Band bottom of a body-centred tetragonal array of quantum dots with space group I4/mmm

A particle in the infinite continuum has H = −∇²/(4π²) + V. The cell is spanned by perpendicular vectors of lengths 1, 1 and 0.8, with the extra translation (1/2, 1/2, 1/2). With centres in fractional coordinates, V = −0.5 in a ball of radius 0.24 centred at (0, 0, 0); and V = 0 elsewhere. Bound its least energy E₀.

Bounds are rounded outwards (lower ones down, upper ones up), and each term in a sum's upper bound is rounded up. Percentage widths come from the printed numbers.

The balls fill f = 2×(4π/3)×0.24³/0.8 ≈ 0.1447646 of the cell. So ⟨V⟩ ≈ −0.072382, its variance is σ² ≈ 0.03095, and −0.5 ≤ E₀ ≤ −0.0723. Wave vectors are listed in the reciprocal basis, so exp(2πi G·r) is periodic for integers G = (h, j, l) with h + j + l even, and |G|² = h² + j² + 1.5625l². The ground state is periodic, and every wave but the constant has kinetic energy t = |G|² ≥ 2. Temple's bound is ⟨V⟩ − σ²/(2 − 0.5 − ⟨V⟩) ≥ −0.0921. Capping all those t at 2 lowers H to 2 + V minus 2 times the projector on the constant. So E is a lower bound if 2 + V − E is positive, with harmonic mean at least 2. At E = −0.091 that mean is 1/(0.1447646/1.591 + 0.8552354/2.091) ≈ 2.00001.

The Fourier coefficients are V(G) = V f F S, where F = 3(sin x − x cos x)/x³ at x = 2π|G| × radius, and S is the mean of exp(−2πi G·r) over the centres. Let w sum |V(G)|² over a set of equivalent G, so that by Parseval the w total σ². Off the constant, H ≥ t − 0.5, so by the Schur complement any E below 1.5 with Σ w/(t − 0.5 − E) ≤ ⟨V⟩ − E is a lower bound. Try E = −0.0846, with F and w calculated from unrounded values:

G | count | t | x | F | S | w | w/(t − 0.4154) ≤
(1, 1, 0) | 4 | 2 | 2.13 | 0.613 | 1 | 0.007879 | 0.00498
(1, 0, 1) | 8 | 2.5625 | 2.41 | 0.526 | 1 | 0.01161 | 0.00541
(2, 0, 0) | 4 | 4 | 3.02 | 0.341 | 1 | 0.002436 | 0.00068
(0, 0, 2) | 2 | 6.25 | 3.77 | 0.138 | 1 | 0.000199 | 0.00004
(2, 1, 1) | 16 | 6.5625 | 3.86 | 0.117 | 1 | 0.00114 | 0.00019
(2, 2, 0) | 4 | 8 | 4.27 | 0.036 | 1 | 2.79×10⁻⁵ | 0.00001
(1, 1, 2) | 8 | 8.25 | 4.33 | 0.025 | 1 | 2.66×10⁻⁵ | 0.00001
(3, 1, 0) | 8 | 10 | 4.77 | −0.035 | 1 | 5.14×10⁻⁵ | 0.00001

The remaining 0.00758, or 24% of σ², has t ≥ 10.25 and adds at most 0.00078. The total, 0.01211, is under ⟨V⟩ − E ≥ 0.01221, so E₀ ≥ −0.0846, which beats −0.091.

In real space, cut out a ball of radius 0.4 around each dot, with a free (Neumann) wall, which can only lower the energy. These don't overlap, and H ≥ 0 between them. At E = −0.1191 the radial solution sin(qr)/r has q ≈ 3.878, no node, and u′/u ≈ −1.279 at r = 0.24. The outer solution, with decay rate 2.1684 and no slope at the wall, has the lower value −1.280 there. Joined, they make a positive u with Hu ≥ Eu, so E₀ ≥ −0.1191, which is no better than −0.0846.

Now keep all waves below t = Λ, and write [g] for a function's matrix in them. Schur's bound subtracts ([V²] − [V]²)/(Λ − 0.5 − E) from [V]. Capping the kinetic energy at Λ replaces [V] by [1/(Λ + V − E)]⁻¹ − Λ + E, since a positive g is at least [1/g]⁻¹. Either way, E is a lower bound if t plus that matrix has no eigenvalue below E.

waves | Λ | Ritz (upper) | Schur | capped | width/(⟨V⟩ − E₀) | time
1 | 2 | −0.072 | −0.092 | −0.091 | 177% | 8 ms
17 | 6.25 | −0.0825 | −0.0844 | −0.0843 | 17% | 9 ms
47 | 10 | −0.08284 | −0.08375 | −0.08373 | 8.3% | 11 ms
167 | 22.25 | −0.08306 | −0.08331 | −0.08331 | 2.3% | 62 ms
369 | 38.6 | −0.08308 | −0.08321 | −0.08321 | 1.2% | 0.3 s
995 | 72 | −0.083120 | −0.083164 | −0.083164 | 0.41% | 4.3 s

So −0.083164 ≤ E₀ ≤ −0.083120. The table's percentages take ⟨V⟩ − E₀ as 0.010738. From 167 waves on, the width falls about as Λ^−1.5. The Ritz state has kinetic energy 0.012, and 19% of its weight in the balls, which fill 14%.

Second-order perturbation theory has Σw/t ≈ 0.00394 + 0.00453 + 0.00061 + 0.00003 + 0.00017 + 3×10⁻⁶ + 3×10⁻⁶ + 0.00001, plus at most 0.00074. Its energy, in [−0.0825, −0.0816], is provably too high.

At other strengths:

V scaled by | ⟨V⟩ | capped, one wave | E₀ from 369 waves
−1 | 0.0724 | 0.0593 | [0.06379, 0.06388]
0.25 | −0.0181 | −0.0192 | [−0.01872, −0.01870]
1 | −0.0724 | −0.0910 | [−0.08321, −0.08308]
4 | −0.2895 | −0.7610 | [−0.5353, −0.5324]